Choosing N-representability conditions beyond P, Q and G: 8 electrons in 8 orbitals of Ti(OH)(CO)₅⁺ with its Ti–O2 bond stretched to 2.90 Å

Ti(OH)(CO)₅⁺, octahedral at the metal, with its Ti–O2 bond stretched from 1.82 to 2.90 Å. Bond lengths in Å: O2–H 0.96. We keep 8 electrons in 8 localized RHF/6-31G orbitals, and freeze the other 92. Filled in the mean field: 1 = σ(O2–H), 2 = sp(O2), 3 = pz(O2), 4 = p(O2). Empty: 5 = dxy(Ti), 6 = dyz(Ti), 7 = d(Ti), 8 = σ*(O2–H).

H = Σ h_pq E_pq + ½ Σ (pq|rs)(E_pq E_rs − δ_qr E_ps), where E_pq = a_p†a_q + b_p†b_q, and a and b annihilate up and down electrons. Our bounds are for this finite model, defined by these rounded integrals, with h_pq = h_qp, (pq|rs) = (qp|rs) = (rs|pq) and all others zero. Repulsion integrals under 15 were replaced by their mean field. All energies are in millihartree.
h11 = −5096, h22 = −5261, h33 = −4806, h44 = −4437, h55 = −1644, h66 = −1635, h77 = −1895, h88 = −3694, h12 = −456, h14 = 4, h17 = 89, h18 = −935, h24 = 155, h27 = −326, h28 = 3, h36 = 309, h45 = 319, h47 = −649, h57 = −17, h58 = −3, h78 = −12
(11|11) = 815, (11|22) = 547, (11|33) = 615, (11|44) = 556, (11|55) = 172, (11|66) = 171, (11|77) = 216, (11|88) = 705, (22|22) = 816, (22|33) = 689, (22|44) = 627, (22|55) = 206, (22|66) = 205, (22|77) = 262, (22|88) = 508, (33|33) = 720, (33|44) = 589, (33|55) = 191, (33|66) = 191, (33|77) = 240, (33|88) = 542, (44|44) = 597, (44|55) = 220, (44|66) = 218, (44|77) = 265, (44|88) = 492, (55|55) = 657, (55|66) = 607, (55|77) = 553, (55|88) = 164, (66|66) = 659, (66|77) = 554, (66|88) = 163, (77|77) = 532, (77|88) = 202, (88|88) = 674
(12|12) = 26, (13|13) = 53, (14|14) = 44, (18|18) = 185, (23|23) = 116, (24|24) = 105, (27|27) = 19, (28|28) = 43, (34|34) = 31, (38|38) = 24, (47|47) = 42, (48|48) = 20, (56|56) = 25, (57|57) = 17, (67|67) = 16
(11|12) = 54, (11|17) = −23, (11|18) = 84, (11|24) = −18, (11|27) = 37, (11|28) = 63, (11|36) = −44, (11|45) = −43, (11|47) = 96, (22|17) = −16, (22|18) = 164, (22|24) = −32, (22|27) = 70, (22|28) = −62, (22|36) = −48, (22|45) = −50, (22|47) = 98, (22|78) = −17, (33|12) = 44, (33|17) = −17, (33|18) = 162, (33|24) = −28, (33|27) = 53, (33|36) = −52, (33|45) = −46, (33|47) = 96, (44|12) = 36, (44|18) = 138, (44|24) = −30, (44|27) = 38, (44|36) = −37, (44|45) = −42, (44|47) = 88, (55|17) = 16, (55|18) = 17, (55|24) = 25, (55|27) = −19, (55|36) = 28, (55|45) = 36, (55|47) = −69, (66|17) = 16, (66|18) = 17, (66|24) = 25, (66|27) = −19, (66|36) = 32, (66|45) = 32, (66|47) = −69, (77|18) = 33, (77|24) = 28, (77|36) = 20, (77|45) = 23, (77|47) = −53, (88|12) = 28, (88|17) = −20, (88|18) = 24, (88|24) = −19, (88|27) = 35, (88|28) = 51, (88|36) = −37, (88|45) = −37, (88|47) = 81
(12|18) = 32, (12|28) = 25, (13|23) = 47, (13|38) = 28, (14|24) = 38, (14|48) = 23, (17|24) = 16, (18|27) = 18, (18|28) = −15, (18|36) = −16, (18|45) = −16, (18|47) = 35, (23|38) = 20, (24|27) = 19, (24|48) = 15, (27|47) = 17, (36|47) = −15, (45|47) = −17

How cheaply can we bound the energy E of the lowest singlet to within 0.3? The variational 2-RDM (two-electron reduced density matrix) lower bound, or bootstrap, is a semidefinite program. Its unknowns are the one- and two-body moments (expectation values), and it minimizes ⟨H⟩ under conditions that the true state meets. The moments that it finds, the minimizer, need not be those of any state. They can be taken real, and averaged over spin rotations and the changes of orbitals' signs that leave H unchanged. We start with the sum rules ⟨N⟩ = 8, ⟨E_pq N⟩ = 8⟨E_pq⟩ and ⟨S²⟩ = 0, and with ⟨O†O⟩ ≥ 0 for every O that removes two electrons (the P condition), adds two (Q) or moves one (G). At each step we try further conditions, going on to larger ones, up to a limit, if none gains much. We shortlist them by their results, and from that list keep the cheapest that meets the target, or else the cheapest that gains at least two thirds as much as the best.

For orbital 1, say, α1 = a1†a1, β1 = b1†b1, α1′ = 1 − α1, n1 = E11, m1 = 2 − n1, S1 is its spin, and z1, s1 and d1 project on zero, single and double occupation. A configuration lists the number of electrons in each orbital. The upper bound comes from a truncated configuration-interaction (CI) trial state, here multireference CISD (up to two electrons moved from 22220000, 02220002 or 22120100), at −22539.155. Its main configurations, with their weights rounded down, are 22220000 97.4%, 02220002 0.86%, 22120100 0.29%, 22210010 0.23%, 22200020 0.18%, 12210011 0.18%. We build several such states with the help of full CI, which is affordable here, and pick one with a small error. Full CI also guides the search, by showing how much is left to gain. Numbers are computed in floating point unless they are called proved. Proved bounds are rounded outwards. Unproved energies and gains can be off by 1 in their last digit, as we round them so that they add up. Working uses the printed numbers, an expectation value given without working uses the unrounded moments, and a 0 may be a small number rounded.

Step 1. P, Q and G give −22540.403, which leaves a gap of 1.248. We show a few of the moments, rounded, in units of 10⁻⁵. We mostly pick ones that differ a lot from the trial state's, or that a test below depends on.
moment | meaning | trial state | minimizer
d8 | σ*(O2–H) doubly occupied | 1051 | 1120
m4 | holes in p(O2) | 1393 | 1632
n7 | electrons in d(Ti) | 1180 | 1383
m1n8 | holes in σ(O2–H) times electrons in σ*(O2–H) | 4028 | 4257
S1·S8 | spin correlation of σ(O2–H) and σ*(O2–H) | −248 | −252
E74 | an electron from p(O2) to d(Ti) | −5927 | −5981
E31² | a pair from σ(O2–H) to pz(O2) | 252 | 398
Against the trial state, the minimizer changes the terms of H that move no electrons by +3.24. Among the others, it saves most on moving an electron from p(O2) to d(Ti) (−0.81), then an electron from σ(O2–H) to σ*(O2–H) (−0.46), then two electrons from σ(O2–H) and p(O2) to d(Ti) and σ*(O2–H) (−0.37).
With K = n5 + n6 + n7 + n8 electrons excited, ⟨K(K − 1)⟩/⟨K⟩ would be 1 for double excitations alone. It is 0.86 in the trial state and 1.05 in the minimizer, whose excitations come in larger bunches.

Erdahl's T1 condition is ⟨O†O + OO†⟩ ≥ 0 for any sum O of products of three annihilators. The three-body terms cancel. T2 is like T1, but for products of a creator followed by two annihilators. The negative eigenvalues of the whole T1 matrix, over spin orbitals, add up to −1870 in those units, with most weight on products of the orbitals 118 (9%), 148 (8%), 188 (6%) and 178 (4%). Those of T2 add up to −10333, led by 8†18 (5%), 7†18 (3%), 1†36 (3%) and 8†48 (3%).

To find the numbered tests, we scan thousands of simple inequalities at the minimizer, and pick a few that it breaks, favouring short ones with a large estimated gain. For contrast, we sometimes add one that it meets.

(1) The spin of σ*(O2–H) can't pair fully with σ(O2–H) and p(O2) at once. They have spin j ≤ 1, and its product with a spin ½ is at least −(j + 1)/2. So S8·(S1 + S4) ≥ −s8.
⟨s8 + S1·S8 + S4·S8⟩ = 291 + (−252) + (−4) = 35, so it holds. The trial state gives 102.

(2) X = β1′ + α8 − β8 takes integer values, so X(X − 1) ≥ 0.
⟨½X(X − 1)⟩ = ⟨β8 + β1′α8 − β1′β8 − α8β8⟩ = 1265 + 980 − 1148 − 1120 = −23, which is impossible. The trial state gives 8.7.

(3) This tests the amplitude for moving a pair from σ(O2–H) to sp(O2) with the T1 operators u = a1b1a8, v = a2b2a8 and w = a3b3a8, writing (u,v) for ⟨u†v + vu†⟩.
(u,u) = ⟨α1β1α8 + α1′β1′α8′⟩ = ⟨α8 + α1′β1′ − α1′α8 − β1′α8⟩ = 1265 + 877 − 1148 − 980 = 14
(v,v) = ⟨α2β2α8 + α2′β2′α8′⟩ = ⟨α8 + α2′β2′ − α2′α8 − β2′α8⟩ = 1265 + 66 − 129 − 120 = 1082
(w,w) = ⟨α3β3α8 + α3′β3′α8′⟩ = ⟨α8 + α3′β3′ − α3′α8 − β3′α8⟩ = 1265 + 54 − 74 − 83 = 1162
(u,v) = ⟨a2†b2†b1a1⟩ = 205
(u,w) = ⟨a3†b3†b1a1⟩ = 199
(v,w) = ⟨a3†b3†b2a2⟩ = 42
For O = 9u − 2v − w, (O,O) = 81(14) + 4(1082) + 1162 − 36(205) − 18(199) + 4(42) = −4170, which is impossible. The trial state gives 2975.

T2′ extends T2 by letting each of its two squares add its own single annihilators, on any of the same orbitals, to O. Braces limit O to some orbitals. Three sets in braces give the orbitals for each of O's three factors. Doublet or quartet limits O to that spin. We can ask that a few orbitals have a positive reduced density matrix, with only the electron numbers and spins that the other orbitals can complete. Its higher moments are new unknowns, shared with any other condition on those orbitals.
A condition's cost is its number of Lagrange multipliers: one for an equation or inequality, and r(r + 1)/2 for each spin block with r rows, which makes 6304 for P, Q and G. Its least eigenvalue is that of its matrix at the current minimizer, in the moments' units, with a row for each distinct product of operators. Its gain is the rise in the bound when we add it and solve again. A density matrix has a row for each allowed state. Higher moments are chosen to make the least eigenvalue as large as possible, even where kept conditions share them.
To search for good orbitals for a type of condition, we estimate the gains of many choices, solve with up to three of the most promising, and list the best. Other candidates may just take the orbitals of a numbered test. In all we solve with 14 conditions, and list 10.
condition | cost | least eigenvalue | gain
(3) with any coefficients | 6 | −53 | 0.122
density matrix of {1,8} | 15 | −6.1 | 0.080
T1 on {8}{1,2,3}{1,2,3} | 51 | −73 | 0.178
(2) for every choice of orbitals | 56 | – | 0.074
density matrix of {1,2,8} | 105 | −2.8 | 0.189
(1) for every choice of orbitals | 168 | – | 0.000
T1 on {1,2,3,8} | 220 | −76 | 0.208
T1 on {1,7,8}{1,2,3,8}{1,2,3,8} | 650 | −78 | 0.226
quartet T2 on {1,3,8}†{1,3,6}{2,3,4,6,8} | 666 | −53 | 0.205
T2′ on {1,2,7,8}†{8}{1,2,4} | 673 | −34 | 0.170
We keep T1 on {8}{1,2,3}{1,2,3}, and the gap falls to 1.070.

Step 2.
moment | meaning | trial state | minimizer
m4 | holes in p(O2) | 1393 | 1653
z3 | pz(O2) empty | 21 | 34
n7n8 | electrons in d(Ti) times electrons in σ*(O2–H) | 233 | 506
S3·S6 | spin correlation of pz(O2) and dyz(Ti) | −407 | −477
E74 | an electron from p(O2) to d(Ti) | −5927 | −6090
⟨K(K − 1)⟩/⟨K⟩ is 1.02, against 0.86 in the trial state.

The negative eigenvalues of T1 add up to −1434, led by 147 (8%), 188 (6%), 148 (6%) and 368 (6%). Those of T2 add up to −8053, led by 8†18 (4%), 8†47 (3%), 1†18 (3%) and 7†18 (2%).

(4) The spin of dyz(Ti) can couple to pz(O2) only while that holds one electron, and S3·S6 is −¾ in a singlet and ¼ in a triplet. So S3·S6 ≥ −¾ s3.
⟨¾ s3 + S3·S6⟩ = ¾(616) + (−477) = −15, which is impossible. The trial state gives 0.5.

We solve with 20 conditions, and list 11.
condition | cost | least eigenvalue | gain
(4) for every choice of orbitals | 56 | – | 0.006
density matrix of {1,2,8} | 105 | −1.2 | 0.053
quartet T2 on {2,7,8}†{1,7,8}{2,7,8} | 171 | −22 | 0.067
T2′ on {1,7,8}†{8}{1,7} | 192 | −7.6 | 0.006
T1 on {1,2,4,8} | 220 | −33 | 0.030
density matrices of all pairs | 420 | −2.5 | 0.006
T1 on {7,8}{1,2,4,7}{1,2,4,8} | 573 | −55 | 0.066
T1 on {1,2,3,4,8} | 875 | −56 | 0.197
density matrix of {1,2,7,8} | 945 | −1.2 | 0.220
T2 on {1,2,7,8}†{1,7}{2,4,8} | 1476 | −26 | 0.088
T2′ on {2,4,7,8}†{1,8}{1,2,4} | 1695 | −28 | 0.091
We keep T1 on {1,2,3,4,8}, and the gap falls to 0.873.

Step 3.
moment | meaning | trial state | minimizer
m4 | holes in p(O2) | 1393 | 1626
n7 | electrons in d(Ti) | 1180 | 1355
m3n6 | holes in pz(O2) times electrons in dyz(Ti) | 553 | 651
m3n8 | holes in pz(O2) times electrons in σ*(O2–H) | 150 | 242
E74 | an electron from p(O2) to d(Ti) | −5927 | −6041

The negative eigenvalues of T1 add up to −944, led by 147 (11%), 368 (11%), 478 (6%) and 247 (5%). Those of T2 add up to −5517, led by 8†18 (5%), 8†47 (3%), 1†18 (2%) and 8†48 (2%).

(5) X = α6 + β8 − α3′ takes integer values, so X(X − 1) ≥ 0.
⟨½X(X − 1)⟩ = ⟨α3′ − α3′α6 − α3′β8 + α6β8⟩ = 334 − 320 − 66 + 35 = −17, which is impossible. The trial state gives 0.6.

We solve with 13 conditions, and list 8.
condition | cost | least eigenvalue | gain
density matrix of {3,6,8} | 105 | −1.2 | 0.007
density matrix of {1,2,8} | 105 | −0.54 | 0.032
(5) for every choice of orbitals | 168 | – | 0.005
T1 on {1,3,6,8} | 220 | −22 | 0.011
quartet T2 on {1,2,7,8} | 300 | −19 | 0.080
density matrix of {1,2,7,8} | 945 | −0.91 | 0.185
quartet T2 on {1,2,4,5,8}†{1,4,7,8}{2,4,7,8} | 1275 | −36 | 0.166
T2′ on {1,2,8}†{1,2,7}{2,7,8} | 1446 | −23 | 0.069
We keep the density matrix of {1,2,7,8}, and the gap falls to 0.688.

Step 4. The unit is now 10⁻⁴.
moment | meaning | trial state | minimizer
m4 | holes in p(O2) | 139 | 159
n5 | electrons in dxy(Ti) | 28 | 37
n7 | electrons in d(Ti) | 118 | 133
E74 | an electron from p(O2) to d(Ti) | −593 | −592
E81E74 | electrons from σ(O2–H) to σ*(O2–H) and from p(O2) to d(Ti) | −841 | −892
Against the trial state, the minimizer changes the terms of H that move no electrons by +2.62. Among the others, it saves most on moving an electron from p(O2) to d(Ti) (−0.69), then two electrons from σ(O2–H) and p(O2) to d(Ti) and σ*(O2–H) (−0.36), then an electron from σ(O2–H) to σ*(O2–H) (−0.35).

The negative eigenvalues of T1 add up to −61, led by 147 (11%), 368 (11%), 388 (6%) and 146 (4%). Those of T2 add up to −351, led by 8†18 (5%), 4†38 (4%), 8†47 (3%) and 3†14 (3%).

We solve with 25 conditions, and list 12. From a long list like this one we also drop some at random, but never the best of all.
condition | cost | least eigenvalue | gain
T1 on {6}{3,6,8}{1,2,3,4,6} | 238 | −1.6 | 0.011
quartet T2 on {1,2,3,4,6}†{1,6,8}{3,6,8} | 465 | −1.4 | 0.007
T1 on {1,2,3,6,8} | 875 | −1.7 | 0.011
quartet T2 on {1,2,4,5,8}†{1,4,7,8}{2,4,7,8} | 1275 | −1.6 | 0.017
density matrices of {1,2,4,7} and {1,3,6,8} | 1890 | −0.03 | 0.044
T1 on {1,2,4,5,7,8} | 2695 | −3.2 | 0.027
T2′ on {1,3,6,8} | 2928 | −1.3 | 0.007
T1 on {1,2,3,4,6,7,8} | 6958 | −2.7 | 0.042
T1 on {1,2,4,8}{2,3,4,7,8}{1,3,4,5,6,7,8} | 9691 | −3.1 | 0.063
all of T1 | 15792 | −3.3 | 0.071
T2 on {1,2,4,5,7,8}†{1,2,4,7,8}{1,2,4,5,7,8} | 26250 | −5.4 | 0.077
T2 on {1,2,4,5,6,7,8}†{1,2,3,4,8}{1,2,3,4,6,7,8} | 59640 | −10 | 0.139
The last addition has cut the gain of quartet T2 on {1,2,4,5,8}†{1,4,7,8}{2,4,7,8} from 0.166 to 0.017. We keep T2 on {1,2,4,5,6,7,8}†{1,2,3,4,8}{1,2,3,4,6,7,8}, and the gap falls to 0.549.

Step 5.
moment | meaning | trial state | minimizer
m4 | holes in p(O2) | 139 | 156
n7 | electrons in d(Ti) | 118 | 132
m4n7 | holes in p(O2) times electrons in d(Ti) | 158 | 178
E74 | an electron from p(O2) to d(Ti) | −593 | −596
E81 | an electron from σ(O2–H) to σ*(O2–H) | 19 | 37

The negative eigenvalues of T1 add up to −7, led by 368 (13%), 118 (9%), 336 (7%) and 136 (6%). Those of T2 add up to −58, led by 8†18 (4%), 1†36 (4%), 7†47 (3%) and 8†36 (3%).

condition | cost | least eigenvalue | gain
density matrices of all pairs | 420 | −0.03 | 0.000
all of T1 | 15792 | −0.58 | 0.021
quartet T2 | 25200 | −0.67 | 0.024
T2 on {1,2,4,5,7,8}†{1,2,4,7,8}{1,2,4,5,7,8} | 26250 | −0.53 | 0.016
We keep all of T1, and the gap falls to 0.528.

In one more step we solve with 2 conditions, but the one that we would keep narrows the gap by only 3%. We stop without it.

These five additions cost 77303, and fall short of the target. Leaving out each addition in turn would lose 0.000, 0.000, 0.002, 0.089 and 0.021. For comparison, P, Q and G would leave 0.686 with all of T1 at a cost of 15792, or 0.324 with all of T2′ at a cost of 164856.

For the conditions that we kept, the Lagrange multipliers write H as a constant plus terms with nonnegative expectation values (a sum-of-squares certificate, too long to print). Rounding them and the trial state, checking in exact arithmetic and rounding the result outwards proves −22539.683 ≤ E ≤ −22539.154.
Evaluating the certificate in the trial state shows where the remaining gap is, rounded so as to add up: 0.152 in P, 0.020 in Q, 0.195 in G, 0.009 in the density matrix of {1,2,7,8}, 0.119 in T2 on {1,2,4,5,6,7,8}†{1,2,3,4,8}{1,2,3,4,6,7,8} and 0.033 in all of T1. The other conditions have under 0.001 each. Full CI gives −22539.390, so 0.235 of the gap is the trial state's own error.